Freezing one spin at a time: a lower bound for dibenzofuran in the Hubbard model

The molecule is C₁₂H₈O, with the SMILES c1ccc2c(c1)oc1ccccc12. Its 13 heavy atoms, numbered in that order, have one π orbital each, and the 15 bonds are 1–2–3–4–5–6, 7–8–…–13, 1–6, 4–13, 5–7 and 8–13. The Hamiltonian is H = −t Σ hᵢⱼ + Σ εᵢnᵢ + U Σ nᵢ↑nᵢ↓, where hᵢⱼ = Σσ (c†ᵢσ cⱼσ + h.c.) hops along a bond. Here t = 1 and U = 6, so energies are in units of t. The site energy εᵢ is −5 on oxygen 7, and 0 elsewhere.

We bound E₀, the lowest energy of this finite lattice model with 14 π electrons, from below using only 13×13 matrices.

Bounds are rounded outwards (lower ones down, upper ones up), unless marked “about”. Gaps and percentages come from the printed numbers.

The Hückel levels are −5.402, −2.184, −1.891, −1.315, −1, −0.887, −0.705, 0.752, 1, 1.096, 1.317, 1.940 and 2.278, so 14 free electrons close a shell below a gap of 1.457. Minimizing the one-body part and the interaction separately gives about −20.77. From above, the best determinant found, which breaks spin symmetry with |n↑ − n↓| up to 0.89, gives −8.593 and a matrix-product state of bond dimension 200 gives E₀ ≤ −9.948, a correlation energy of 1.355.

Every multiplet has a state with seven electrons of each spin. Write H = H↑ + H↓, where H↑ has the up spins' one-body terms and half of the interaction. The down electrons don't move in H↑ (a Falicov–Kimball model), so its minimum is found by freezing them on seven atoms, raising those by 3, and filling the lowest seven levels. H↓ has the same minimum. There are 1,716 patterns, in 868 symmetry classes, and all were bounded in interval arithmetic in 0.08 s. These are the lowest eight and the highest two. A bond is cut if just one of its ends holds a frozen electron.

frozen on | equivalent patterns | bonds cut | moving electrons there | energy ≥
{1, 3, 4, 5, 9, 11, 13} | 2 | 11 | 1.61 | −6.3756
{2, 4, 5, 6, 8, 10, 12} | 2 | 13 | 1.64 | −6.3362
{1, 3, 4, 5, 8, 10, 12} | 2 | 13 | 1.65 | −6.3201
{2, 4, 6, 8, 10, 11, 12} | 2 | 12 | 1.64 | −6.3199
{1, 2, 4, 6, 8, 10, 12} | 2 | 12 | 1.64 | −6.3131
{2, 4, 6, 8, 9, 10, 12} | 2 | 12 | 1.64 | −6.3012
{2, 3, 4, 6, 8, 10, 12} | 2 | 12 | 1.65 | −6.2916
{1, 2, 3, 5, 8, 10, 12} | 2 | 12 | 1.65 | −6.2628
{1, 2, 3, 4, 6, 7, 13} | 2 | 6 | 2.15 | −3.5416
{1, 2, 3, 4, 5, 6, 7} | 2 | 2 | 2.08 | −3.4931

With {1, 3, 4, 5, 9, 11, 13} frozen, the filled levels are −5.323, −0.966, −0.821, −0.318, −0.303, −0.171 and 1.525, and the next is 3.206. Before rounding, the filled levels add up to the table's first energy, so E₀ ≥ 2×(−6.3756) = −12.7512. That closes 74% of the distance from −20.77 to the upper bound and leaves 207% of the correlation energy.

Nothing yet makes the frozen and the moving electrons share one density, as the two spins do at Sᶻ = 0 in any multiplet. Adding Σ wᵢ(nᵢ↑ − nᵢ↓) to H↑ and subtracting it from H↓ leaves H unchanged, and keeps the halves mirror images. A moving electron now pays wᵢ and a frozen one −wᵢ. The table gives mean densities per spin and atom for the pattern above, each rounded on its own, and tuned values of w, with w₁ = 0.

equivalent atoms | frozen | moving | trial state | w
1, 10 | 1/2 | 0.51 | 0.50 | 0
2, 11 | 1/2 | 0.50 | 0.50 | 0
3, 12 | 1/2 | 0.56 | 0.50 | −0.02
4, 13 | 1 | 0.38 | 0.51 | −0.05
5, 8 | 1/2 | 0.55 | 0.51 | −0.02
6, 9 | 1/2 | 0.50 | 0.50 | 0.01
7 | 0 | 0.99 | 0.95 | 0.71

lowest patterns now | bonds cut | filled levels' sum ≥ | Σw over the pattern | energy ≥
{2, 4, 6, 8, 10, 11, 12} | 12 | −5.7056 | −0.08 | −5.6256
{2, 4, 6, 7, 8, 10, 12} | 14 | −4.9933 | 0.63 | −5.6233
{2, 4, 5, 6, 8, 10, 12} | 13 | −5.7196 | −0.1 | −5.6196
{1, 3, 5, 7, 8, 10, 12} | 12 | −4.9892 | 0.63 | −5.6192
{1, 3, 4, 5, 9, 11, 13} | 11 | −5.7485 | −0.13 | −5.6185
{2, 4, 6, 8, 9, 10, 12} | 12 | −5.6882 | −0.07 | −5.6182

So E₀ ≥ 2×(−5.6256) = −11.2512, and the gap shrinks by 54%, to 96% of the correlation energy. For other electron numbers N the same steps give:

U | N | a lowest pattern at w = 0 | bonds cut | E₀ ≥ | with tuned w | E₀ ≤ (determinant)
6 | 12 | {1, 2, 4, 5, 8, 12} | 11 | −18.004 | −14.360 | −11.275
6 | 16 | {1, 2, 3, 4, 5, 6, 10, 13} | 5 | −3.013 | −1.499 | 1.682